Two-electron density-matrix bounds for bromomethane (CH₃Br) with C–H1 at 1.9 Å, (6e, 6o)

The model geometry is C3v, with these bond lengths in Å: C–Br 1.93; each C–H 1.09. Angle: H1–C–H2 110°. From there C–H1 is set to 1.9 Å, the pieces moving rigidly. H is the Coulomb Hamiltonian of 6 electrons in the 6 natural orbitals of a ¹A′ CASSCF/def2-SVP solution, with 19 inner orbitals (14 a′, 5 a″) kept full. This finite model is defined by its integrals in double precision, and its lower bounds say nothing about the continuum.

Orbitals (Cs labels; main atomic weights):
1 (a′): σ(C–H2, C–H3); H2/H3 1s 43%, C 2s 35%
2 (a″): σ(C–H2, C–H3); C 2p 56%, H2/H3 1s 42%
3 (a′): σ(C–H1); H1 1s 50%, C 2p 43%
4 (a′): σ*(C–H1); H1 1s 50%, C 2p 39%
5 (a″): σ*(C–H2, C–H3); H2/H3 1s 55%, C 2p 37%
6 (a′): σ*(C–H2, C–H3); H2/H3 1s 53%, C 2s 26%

The determinant Φ with occupations |222000⟩ lies at −2611.5419 hartree. E is H's lowest singlet eigenvalue, in millihartree (mEh) from there, and −E will be called the correlation energy. How closely does each positivity condition bound E, and what does it forbid?

Energy bounds are rounded outwards (lower ones down, upper ones up). The gaps and percentages that follow come from the printed numbers, and are rounded down where marked ≥.

⟨H⟩ is linear in the one- and two-electron density matrices (the moments), so its minimum under conditions that every state obeys is a lower bound, here certified in interval arithmetic. The minimizing moments are called the optimum. With annihilators a, occupations n = a†a and their total N, ⟨B†B⟩ ≥ 0 for any linear combination B of monomials aa (D), a†a† (Q) or a†a (G). For aaa (T1) or a†aa (T2), the three-electron terms cancel in ⟨B†B + BB†⟩ ≥ 0. The moments are spin-invariant, and obey the sum rules ⟨X(N − 6)⟩ = ⟨XS_z⟩ = 0 for X = 1 or a†a. So the 6 electrons form 6 singlet and 9 triplet pairs, as do the 6 holes. The 204 distinct moments fill blocks of these sizes.
operators | A′ | A″
D, Q, spin 0 | 13 | 8
D, Q, spin 1 | 7 | 8
G, spin 0 | 20 | 16
G, spin 1 | 20 | 16
T1, spin 1/2 | 36 | 34
T1, spin 3/2 | 8 | 12
T2, spin 1/2 | 112 | 104
T2, spin 3/2 | 44 | 46

H couples Φ by V = 172 mEh to a function with occupations |220200⟩ that lies Δ = 512 above it, so those two alone reach about Δ/2 − √(V² + Δ²/4) = −52. Full CI (95 ¹A′ functions) gives a state Ψ with the leading weights |222000⟩ 0.900, |220200⟩ 0.078, |112011⟩ 0.0066, |202020⟩ 0.0041, |022002⟩ 0.0027, |211110⟩ 0.0020 and occupations 1.983, 1.977, 1.837, 0.163, 0.021, 0.019. Ψ proves E ≤ −92.5923 and is numerically exact, so a lower bound's gap to that is its own slack. Among cheaper upper bounds, CISD (31 functions) gives −88.1, CISDT (64 functions) gives −88.4 and CISDTQ (89 functions) gives −92.541.

In the ladder, Pauli caps each spin orbital at one electron. An eigenvalue is the least value of a condition's mean square over B with coefficients of norm 1, and the last column has those below −10⁻⁵ of the next two conditions, at each optimum.
conditions | E ≥ | gap | gap over −E | seconds | eigenvalues
D | −1635 | 1542.4077 | 1666% | 0.02 | Q −1.9, G −5.8
D+Pauli | −1192 | 1099.4077 | 1187% | 0.02 | Q −1.0, G −2.4
DQ | −255.9 | 163.3077 | 176% | 0.03 | G −0.71, T1 −0.15
DG | −100.51 | 7.9177 | 8.6% | 0.04 | Q −0.039, T1 −0.035
DQG | −97.77 | 5.1777 | 5.6% | 0.05 | T1 −0.0050, T2 −0.0071
DQG+T1 | −93.648 | 1.0557 | 1.1% | 0.08 | T2 −0.0016
DQG+T2 | −92.7073 | 0.1150 | 0.12% | 0.3 | T1 −0.00001
DQG+T1+T2 | −92.7054 | 0.1131 | 0.12% | 0.4 | –

D alone lets orbital 2 [σ(C–H2, C–H3)] hold 2.92 electrons, and Pauli closes 29% of the D gap.

The D+Pauli optimum violates Q, for example on orbitals 1, 2 [σ(C–H2, C–H3)]. Take B₁ = a†₂↑a†₂↓ and B₂ = a†₁↑a†₁↓.
rounded mean of | Ψ | D+Pauli
B₁†B₁ = (1−n₂↑)(1−n₂↓) = 1 − n₂↑ − n₂↓ + n₂↑n₂↓ | 0.006 | 0.550
B₂†B₂ = (1−n₁↑)(1−n₁↓) = 1 − n₁↑ − n₁↓ + n₁↑n₁↓ | 0.004 | −0.016
B₁†B₂ = a₂↓a₂↑a†₁↑a†₁↓ = a†₁↑a†₁↓a₂↓a₂↑ | 0.004 | −1.224
The last column's −0.016 for B₂ is already impossible, and the cross term makes it worse. For B = B₁ + B₂, ⟨B†B⟩ = 0.550 − 0.016 − 2×1.224 = −1.914, against 0.018 in Ψ. In all, Q closes 85% of the D+Pauli gap. Imposing this 2×2 block alone gives E ≥ −945, or 26% of the gain from Q. All of Q on these 2 orbitals gives E ≥ −728, or 50% of that gain.

The DQ optimum violates G, for example on orbitals 1 [σ(C–H2, C–H3)], 3 [σ(C–H1)], 4 [σ*(C–H1)] and 6 [σ*(C–H2, C–H3)]. Take B₁ = a†₄↓a₃↓, B₂ = a†₃↑a₄↑ and B₃ = a†₁↑a₆↑.
rounded mean of | Ψ | DQ
B₁†B₁ = n₃↓(1−n₄↓) = n₃↓ − n₃↓n₄↓ | 0.918 | 0.904
B₂†B₂ = (1−n₃↑)n₄↑ = n₄↑ − n₃↑n₄↑ | 0.081 | 0.095
B₃†B₃ = (1−n₁↑)n₆↑ = n₆↑ − n₁↑n₆↑ | 0.006 | 0.052
B₁†B₂ = a†₃↓a₄↓a†₃↑a₄↑ = a†₃↑a†₃↓a₄↓a₄↑ | −0.270 | −0.270
B₁†B₃ = a†₃↓a₄↓a†₁↑a₆↑ = −a†₁↑a†₃↓a₆↑a₄↓ | 0.020 | 0.223
B₂†B₃ = a†₄↑a₃↑a†₁↑a₆↑ = −a†₁↑a†₄↑a₆↑a₃↑ | −0.008 | 0.010
For B = B₁ + 2B₂ − 2B₃, the last column gives ⟨B†B⟩ = 0.904 + 4×0.095 + 4×0.052 − 4×0.270 − 4×0.223 − 8×0.010 = −0.560, against 0.170 in Ψ. In all, G closes 97% of the DQ gap. Imposing this 3×3 block alone gives E ≥ −242.6, or 8.4% of the gain from G. All of G on these 4 orbitals gives E ≥ −199.7, or 36% of that gain.

The DG optimum violates Q, for example on orbitals 2 [σ(C–H2, C–H3)], 3 [σ(C–H1)] and 4 [σ*(C–H1)]. Take B₁ = a†₄↑a†₄↓, B₂ = a†₃↑a†₃↓ and B₃ = a†₂↑a†₂↓.
rounded mean of | Ψ | DG
B₁†B₁ = (1−n₄↑)(1−n₄↓) = 1 − n₄↑ − n₄↓ + n₄↑n₄↓ | 0.916 | 0.913
B₂†B₂ = (1−n₃↑)(1−n₃↓) = 1 − n₃↑ − n₃↓ + n₃↑n₃↓ | 0.080 | 0.082
B₃†B₃ = (1−n₂↑)(1−n₂↓) = 1 − n₂↑ − n₂↓ + n₂↑n₂↓ | 0.006 | 0.005
B₁†B₂ = a₄↓a₄↑a†₃↑a†₃↓ = a†₃↑a†₃↓a₄↓a₄↑ | −0.270 | −0.275
B₁†B₃ = a₄↓a₄↑a†₂↑a†₂↓ = a†₂↑a†₂↓a₄↓a₄↑ | −0.007 | −0.022
B₂†B₃ = a₃↓a₃↑a†₂↑a†₂↓ = a†₂↑a†₂↓a₃↓a₃↑ | 0.002 | −0.019
For B = B₁ + 3B₂ + 3B₃, the last column gives ⟨B†B⟩ = 0.913 + 9×0.082 + 9×0.005 − 6×0.275 − 6×0.022 − 18×0.019 = −0.428, against 0.064 in Ψ. In all, Q closes 35% of the DG gap. Imposing this 3×3 block alone gives E ≥ −100.25, or 9.5% of the gain from Q. All of Q on these 3 orbitals gives E ≥ −100.08, or 16% of that gain.

The DQG optimum violates T1, for example on orbitals 2 [σ(C–H2, C–H3)] and 5, 6 [σ*(C–H2, C–H3)]. Take B₁ = a₆↓a₆↑a₅↑ and B₂ = a₅↑a₂↓a₂↑ (braces are anticommutators).
rounded mean of | Ψ | DQG
{B₁†, B₁} = n₅↑n₆↑n₆↓ + (1−n₅↑)(1−n₆↑)(1−n₆↓) = 1 − n₅↑ − n₆↑ − n₆↓ + n₅↑n₆↑ + n₅↑n₆↓ + n₆↑n₆↓ | 0.9798 | 0.9827
{B₂†, B₂} = n₂↑n₂↓n₅↑ + (1−n₂↑)(1−n₂↓)(1−n₅↑) | 0.0023 | 0.0011
{B₁†, B₂} = [n₅↑ + (1−n₅↑)]a†₆↑a†₆↓a₂↓a₂↑ = a†₆↑a†₆↓a₂↓a₂↑ | −0.0385 | −0.0484
In the last column the cross term's size exceeds the Cauchy–Schwarz limit √(0.9827×0.0011) = 0.0329. For B = B₁ + 14B₂, ⟨B†B + BB†⟩ = 0.9827 + 196×0.0011 − 28×0.0484 = −0.1569, against 0.3526 in Ψ. In all, T1 closes 80% of the DQG gap. Imposing this 2×2 block alone gives E ≥ −97.71, or 1.5% of the gain from T1. All of T1 on these 3 orbitals gives E ≥ −97.71, or 1.5% of that gain.

The DQG optimum violates T2, for example on orbitals 2 [σ(C–H2, C–H3)], 3 [σ(C–H1)], 4 [σ*(C–H1)] and 5 [σ*(C–H2, C–H3)]. Take B₁ = a†₅↓a₄↓a₄↑ and B₂ = a†₂↓a₄↑a₃↓.
rounded mean of | Ψ | DQG
{B₁†, B₁} = n₄↑n₄↓(1−n₅↓) + (1−n₄↑)(1−n₄↓)n₅↓ = n₅↓ + n₄↑n₄↓ − n₄↑n₅↓ − n₄↓n₅↓ | 0.0871 | 0.0875
{B₂†, B₂} = (1−n₂↓)n₃↓n₄↑ + n₂↓(1−n₃↓)(1−n₄↑) | 0.0024 | 0.0009
{B₁†, B₂} = −[n₄↑ + (1−n₄↑)]a†₂↓a†₄↓a₅↓a₃↓ = −a†₂↓a†₄↓a₅↓a₃↓ | 0.0099 | 0.0134
In the last column the cross term's size exceeds the Cauchy–Schwarz limit √(0.0875×0.0009) = 0.0089. For B = B₁ − 5B₂, ⟨B†B + BB†⟩ = 0.0875 + 25×0.0009 − 10×0.0134 = −0.0240, against 0.0481 in Ψ. In all, T2 closes 98% of the DQG gap. Imposing this 2×2 block alone gives E ≥ −97.70, or 1.4% of the gain from T2. All of T2 on these 4 orbitals gives E ≥ −97.21, or 11% of that gain.

The DQG+T1 optimum violates T2, for example on orbitals 2 [σ(C–H2, C–H3)], 4 [σ*(C–H1)] and 5, 6 [σ*(C–H2, C–H3)]. Take B₁ = a†₂↓a₅↑a₂↑, B₂ = a†₆↓a₆↑a₅↑ and B₃ = a†₄↓a₅↑a₄↑.
rounded mean of | Ψ | DQG+T1
{B₁†, B₁} = n₂↑(1−n₂↓)n₅↑ + (1−n₂↑)n₂↓(1−n₅↑) = n₂↓ − n₂↑n₂↓ + n₂↑n₅↑ − n₂↓n₅↑ | 0.00304 | 0.00307
{B₂†, B₂} = n₅↑n₆↑(1−n₆↓) + (1−n₅↑)(1−n₆↑)n₆↓ | 0.00110 | 0.00100
{B₃†, B₃} = n₄↑(1−n₄↓)n₅↑ + (1−n₄↑)n₄↓(1−n₅↑) | 0.00099 | 0.00069
{B₁†, B₂} = −[n₅↑ + (1−n₅↑)]a†₂↑a†₆↓a₆↑a₂↓ = −a†₂↑a†₆↓a₆↑a₂↓ | −0.00094 | −0.00106
{B₁†, B₃} = [n₅↑ + (1−n₅↑)]a†₂↑a†₄↓a₄↑a₂↓ = a†₂↑a†₄↓a₄↑a₂↓ | 0.00037 | 0.00048
{B₂†, B₃} = −[n₅↑ + (1−n₅↑)]a†₄↓a†₆↑a₆↓a₄↑ = −a†₄↓a†₆↑a₆↓a₄↑ | 0.00056 | 0.00069
For B = B₁ + 2B₂ − 2B₃, the last column gives ⟨B†B + BB†⟩ = 0.00307 + 4×0.00100 + 4×0.00069 − 4×0.00106 − 4×0.00048 − 8×0.00069 = −0.00185, against 0.00168 in Ψ. In all, T2 closes 89% of the DQG+T1 gap. Imposing this 3×3 block alone gives E ≥ −93.614, or 3.6% of the gain from T2. All of T2 on these 4 orbitals gives E ≥ −93.609, or 4.1% of that gain.

The optima's moments, here and above, are uncertified. In this selection, n with no arrow counts both spins, and S is an orbital's spin.
rounded mean of | Ψ | DQG+T1+T2 | DQG+T1 | DQG | DQ
n₁ | 1.983 | 1.983 | 1.982 | 1.980 | 1.896
n₂ | 1.977 | 1.977 | 1.976 | 1.975 | 1.896
n₃ | 1.837 | 1.837 | 1.837 | 1.834 | 1.809
n₄ | 0.163 | 0.163 | 0.164 | 0.166 | 0.192
n₅ | 0.021 | 0.021 | 0.021 | 0.024 | 0.104
n₆ | 0.019 | 0.019 | 0.020 | 0.021 | 0.104
a†₄↑a†₄↓a₃↓a₃↑ | −0.270 | −0.270 | −0.270 | −0.273 | −0.270
a†₅↑a†₅↓a₂↓a₂↑ | −0.067 | −0.068 | −0.069 | −0.072 | −0.229
a†₆↑a†₆↓a₁↓a₁↑ | −0.055 | −0.055 | −0.056 | −0.067 | −0.204
S₁·S₂ | −0.005 | −0.005 | −0.005 | −0.005 | 0.008
S₅·S₆ | −0.005 | −0.005 | −0.005 | −0.004 | 0.008

So −92.7054 ≤ E ≤ −92.5923. CISD provably holds at least 88.1/97.77 ≥ 90.1% of the correlation energy by DQG, and 88.1/92.7054 ≥ 95.0% by DQG+T1+T2.